Bound states of a waveguide junction with three leads

· A · · · · · ·
· B · C · ↑ · ↑
D E F G H I J K
· L · M · · ↓ ·

The lettered columns are 3, 3, 3, 4, 5, 5, 4 and 4 wide, and the rows, from the top, 5, 4, 4 and 4 high. Each arrow continues its row or column to infinity. With hard walls, bound the eigenvalues λₙ of −∇² below the continuum.

Bounds are rounded outwards (lower ones down, upper ones up). Gaps and binding energies come from the printed numbers.

The leads are 4 and 5 wide, so the continuum's edge is π²/25 = 0.3947842. Hersch's method gives each shared border its own number p, and adds p∫ψ² over that border to the energy on one side and −p∫ψ² on the other, which changes nothing in total. Each piece then separates into intervals with these Robin coefficients at their ends (∞ at walls), and λ₁ is at least the lowest piece's level. The table gives each interval's two coefficients and its ground state, with rounded constants and coordinates measured within the piece, and adds up the exact levels, each rounded down.

piece | x ends: ground state | y ends: ground state | level ≥
A | (∞, ∞): sin(πx/3) | (−0.8, ∞): sinh(0.799(5−y)) | 1.096 − 0.640 = 0.456
B | (∞, ∞): sin(πx/3) | (−0.8, 0.8): exp(−0.8y) | 1.096 − 0.640 = 0.456
C | (∞, ∞): sin(πx/4) | (−0.5, ∞): sinh(0.479(4−y)) | 0.616 − 0.230 = 0.386
D | (∞, −0.5): sinh(0.429x) | (∞, ∞): sin(πy/4) | −0.185 + 0.616 = 0.431
E | (0.5, 0): cos(0.329(3−x)) | (0.8, 0.8): sin(0.504y + 0.56) | 0.108 + 0.254 = 0.362
F | (0, −0.4): cosh(0.456x) | (∞, ∞): sin(πy/4) | −0.208 + 0.616 = 0.408
G | (0.4, 0.3): cos(0.374x − 0.82) | (0.5, 0.5): cos(0.430y − 0.86) | 0.139 + 0.185 = 0.324
H | (−0.3, −0.5): cosh(0.521x − 0.66) | (∞, ∞): sin(πy/4) | −0.272 + 0.616 = 0.344
I | (0.5, 0.1): sin(0.280x + 0.51) | (∞, 0.24): sin(0.504y) | 0.078 + 0.253 = 0.331
J | (−0.1, 0.2): sin(0.0664(4−x) + 0.32) | (0.53, ∞): sin(0.578(4−y)) | 0.004 + 0.334 = 0.338
K | (−0.2, ∞): sin(0.190(4−x)) | (∞, 0.53): sin(0.578y) | 0.036 + 0.334 = 0.370
L | (∞, ∞): sin(πx/3) | (∞, −0.8): sinh(0.797y) | 1.096 − 0.636 = 0.460
M | (∞, ∞): sin(πx/4) | (∞, −0.5): sinh(0.479y) | 0.616 − 0.230 = 0.386

The lead at I, with p = −0.24, has π²/25 − 0.24² ≥ 0.337 and the leads at J and K, with p = −0.53, have π²/16 − 0.53² ≥ 0.335. So λ₁ ≥ 0.324.

Cutting off a lead 1.5 widths down with a Robin wall of coefficient κ leaves a tail that costs at least its threshold minus κ². So λₙ is at least the smaller of that and the cut region's n-th level, which finite elements bound by Lehmann–Goerisch. The same functions, with tails that decay at the rate κ, give upper bounds. Binding is the edge minus the upper bound.

n | widest lead's κ | lower | upper | binding/edge | gap/binding
1 | 0.1179 | 0.380848 | 0.380863 | 3.53% | 0.11%

Neumann cuts at the arrows' tails (Robin ones in narrower leads) leave level 2 at or above 0.4079, so exactly one level lies below the edge. The maps give the trial probabilities in percent (uncertified).

n = 1, with 51% in the leads:
 · <1  ·  ·  ·  ·  ·  ·
 · <1  · <1  ·  ·  ·  ·
<1 <1 <1  1  3 36  8  1
 · <1  · <1  ·  ·  ·  ·